Classical spins with Dzyaloshinskii–Moriya terms on the fcc lattice, with J₁, D₁ and J₃

The infinite fcc lattice consists of the integer points (x, y, z) with x + y + z even, with metric R² = x² + y² + z². Each site has a classical unit vector S in three dimensions, and each pair of class 1 has the energy J₁ S·S′ + D₁ n·(S×S′) and each pair of class 3 has the energy J₃ S·S′. For the separation (x, y, z) from S to S′, n is the shortest integer vector along it.

class | R² | example | pairs per site
1 | 2 | (0,0,0) to (1,1,0) | 6
3 | 6 | (0,0,0) to (2,1,1) | 12

Bound the ground-state energy per site, E₀, for (J₁, D₁, J₃) = (−3, 1, −2), (−4, −1, 2), (3, −6, −1) and (6, 5, 1).

Decimal bounds are rounded outwards (lower ones down, upper ones up). Gaps come from the printed bounds.

The Luttinger–Tisza method relaxes |S| = 1 on every site to ⟨|S|²⟩ = 1 on average. The energy is then a quadratic form in Fourier modes, so E₀ ≥ min λ(k), where λ is the lowest eigenvalue of Λ = ½ Σ M e^(ik·r), summed over the separations r, with M the matrix of a bond S·MS′. Here k·r = ux + vy + wz. The nonzero upper entries are
Λ(x,x) = Λ(y,y) = Λ(z,z) = 2J₁(cos u cos v + cos u cos w + cos v cos w) + 4J₃(cos 2u cos v cos w + cos u cos 2v cos w + cos u cos v cos 2w)
Λ(x,y) = 2D₁(i cos u sin w + i cos v sin w)
Λ(x,z) = −2D₁(i cos u sin v + i sin v cos w)
Λ(y,z) = 2D₁(i sin u cos v + i sin u cos w)

Symmetric points of the zone, with some exact eigenvalues, are:
k₁ = (0°, 0°, 0°): 6J₁ + 12J₃ (×3)
k₂ = (180°, 0°, 0°): −2J₁ − 4J₃ (×3)
k₃ = (180°, 90°, 0°): 4J₃ − 2J₁ (×3)
k₄ = (90°, 90°, 90°): 0 (×3)

For (−3, 1, −2), the largest singular value of M is √11 in class 1 and 2 in class 3, so term by term E₀ ≥ −6·√11 − 12·2 ≥ −43.90.
In floating point, λ = −42, 14, −2, 0 at the symmetric points. The least found is −42.1333, at k = (3.8°, 0°, 0°). A grid of N steps along each reciprocal period misses at most B(2π/N)²/8, where B sums bounds on Λ's second derivatives in those phases. With B = 147, the grids N = 8, 64, 4096 (refined only where needed, in interval arithmetic) have the least λ = −42, −42.1231, −42.1333, and so prove E₀ ≥ −53.4, −42.31, −42.1334, in 7 s.
Parallel spins along (0,0,−1) have energies per site, coupling by coupling, of (−18, 0, −24) and E = −42. Coplanar spins at azimuth k·r on the site at r, with k = (0°, 0°, −3.8°), all at polar angle 90° (as whenever none is given), turning right-handedly about (0,0,1) and averaged over a common phase, have energies (−17.9736, −0.2651, −23.8945) and E ≤ −42.1332. So −42.1334 ≤ E₀ ≤ −42.1332. Relative to the size of the upper bound, the gaps were 4.2% (terms) and 0.00047% (Luttinger–Tisza, all from the grid and rounding).

For (−4, −1, 2), the largest singular value of M is √18 in class 1 and 2 in class 3, so term by term E₀ ≥ −6·√18 − 12·2 ≥ −49.46.
Here λ = 0, 0, 16, 0 at the symmetric points. The least found is −20, at k = (90°, 0°, 0°). With B = 156, the grids N = 8, 64, 8192 each have the least λ = −20, and so prove E₀ ≥ −32.1, −20.19, −20.0001, in 0.7 s.
Coplanar spins with periods (1,1,0), (1,−1,0), (0,0,4), pointing along [0,1,0] at (0,0,0); [−1,0,0] at (1,0,1); [0,−1,0] at (0,0,2); [1,0,0] at (1,0,3), have energies (−8, −4, −8) and E = −20. So −20.0001 ≤ E₀ ≤ −20. The gaps were 147% (terms) and 0.00050% (Luttinger–Tisza, all from the grid and rounding).

For (3, −6, −1), the largest singular value of M is 9 in class 1 and 1 in class 3, so term by term E₀ ≥ −6·9 − 12·1 = −66.
Here λ = 6, −2, −10, 0 at the symmetric points. The least found is −17.2571, at k = (115°, 79.1°, 0°). With B = 153, the grids N = 8, 64, 8192 have the least λ = −16.9706, −17.2480, −17.25707, and so prove E₀ ≥ −28.8, −17.44, −17.2571, in 6 s.
Coplanar spins, optimized in the 7-site cell with periods (1,0,1), (0,2,0), (3,1,−4) (directions not listed), have energies (−2.3732, −12.8634, −1.8019) and E ≤ −17.0385. Coplanar spins with k = (97.3°, 97.3°, 0°), turning right-handedly about (1,1,0) and averaged over a common phase, have energies (−1.4279, −14.6941, −1.0483) and E ≤ −17.1703. So −17.2571 ≤ E₀ ≤ −17.1703. The gaps were 284% (terms) and 0.51% (Luttinger–Tisza).

For (6, 5, 1), the largest singular value of M is √86 in class 1 and 1 in class 3, so term by term E₀ ≥ −6·√86 − 12·1 ≥ −67.65.
Here λ = 48, −16, −8, 0 at the symmetric points. The least found is −24.7728, at k = (135.8°, 0°, 0°). With B = 168, the grids N = 8, 64, 8192 have the least λ = −24.7696, −24.7696, −24.77276, and so prove E₀ ≥ −37.8, −24.98, −24.7728, in 0.8 s.
Coplanar spins, optimized in the 8-site cell with periods (1,1,0), (1,−1,0), (0,0,8) (directions not listed), have energies (−4.97056, −14.14214, −5.65685) and E ≤ −24.7695. Coplanar spins with k = (−135.8°, 0°, 0°), turning right-handedly about (1,0,0) and averaged over a common phase, have energies (−5.20585, −13.94330, −5.62360) and E ≤ −24.7727. So −24.7728 ≤ E₀ ≤ −24.7727. The gaps were 173% (terms) and 0.00040% (Luttinger–Tisza, all from the grid and rounding).